A Delsarte–Yudin test of the axes through an eigenspace embedding of the U3(3) graph as a ground state of −r on ℝP¹³

N = 36 undirected axes in ℝ¹⁴ act as classical particles. Two at an angle θ have the distance r = sin θ. The energy E sums −r over all 630 pairs, and E₀ is its minimum. The candidate is the axes through the vertices of the U3(3) graph, which is distance-regular with intersection array {14, 9; 1, 6}, projected on the eigenspace −4 of its adjacency matrix and normalized.

Bounds are rounded outwards (lower ones down, upper ones up). Unlike other decimals, differences from a bound (also as percentages) use its printed value.

A vertex has 14, 21 others at graph distances 1, 2. The eigenvalue equation for the inner products t_i at distance i reads 14t₁ = −4, 1 + 4t₁ + 9t₂ = −4t₁, so they are −2/7, 1/7. Their squares sum to 18/7 over all vertices, which confirms the dimension 36/(18/7) = 14. For axes these inner products are squared.

With t = cos²θ, a pair has f(t) = −(1 − t)^(1/2). The zonal polynomials of ℝP¹³ are P₁ = (14t − 1)/13, P₂ = (96t² − 32t + 1)/65, P₃ = (528t³ − 360t² + 54t − 1)/221, … Decimals are calculated from unrounded values, and then rounded.
t | partners n | f | P₁ | P₂ | P₃
1/49 | 21 | −0.98974332 | −5/91 | 929/156065 | −0.00019642
4/49 | 14 | −0.95831485 | 1/91 | −467/31213 | 0.0058660
So E/N = ½ Σ n f = −17.100509. The candidate's structure factors S_k = 1 + Σ n P_k are S₁ = 0, S₂ = 2916/3185, S₃ = 1.0780, so it's a 1-design. Any configuration's S_k are sums of squares, and for h = Σ c_k P_k,
2E/N = 36c₀ − h(1) + Σ n (f − h) + Σ_(k≥1) c_k S_k.
A bound needs h ≤ f and c₁, c₂, … ≥ 0.

Interpolating f at its own 1/49, 1/49, 4/49, 4/49 gives Newton coefficients −0.98974332, 0.50518149, 0.13312008, 0.071307211, and h = −0.96235355 + 0.51107788 P₁ + 0.11714025 P₂ + 0.029846389 P₃. It proves E₀/N ≥ −17.17022, and misses the candidate by (c₂S₂ + c₃S₃)/2 ≈ 0.0697.

With S₁ = 0 the 35 partners have the mean t = 11/245, so Jensen's inequality suggests a tangent nearby. At t = 1/20, f = −0.97467943 and f′ = 0.51298918, so the tangent is h = −0.96368681 + 0.47634709 P₁. The slack f − h = (t − 1/20)² f⁽²⁾(ξ)/2 is nonnegative, like every derivative of f. Hence E₀/N ≥ (36c₀ − h(1))/2 ≈ (36 × (−0.96368681) − (−0.48733972))/2, and
−17.10270 ≤ E₀/N ≤ −17.10050.

These bounds differ by 0.00220, which is 0.85% of the 0.260 saved over random positions. Of the slack, 56.0% comes from t = 1/49 and 44.0% from t = 4/49. The candidate is not a ground state: numerical descent reaches a verified E/N ≤ −17.10202, which is below the candidate's E/N by 0.00151, or 69% of the gap. So −17.10270 ≤ E₀/N ≤ −17.10202.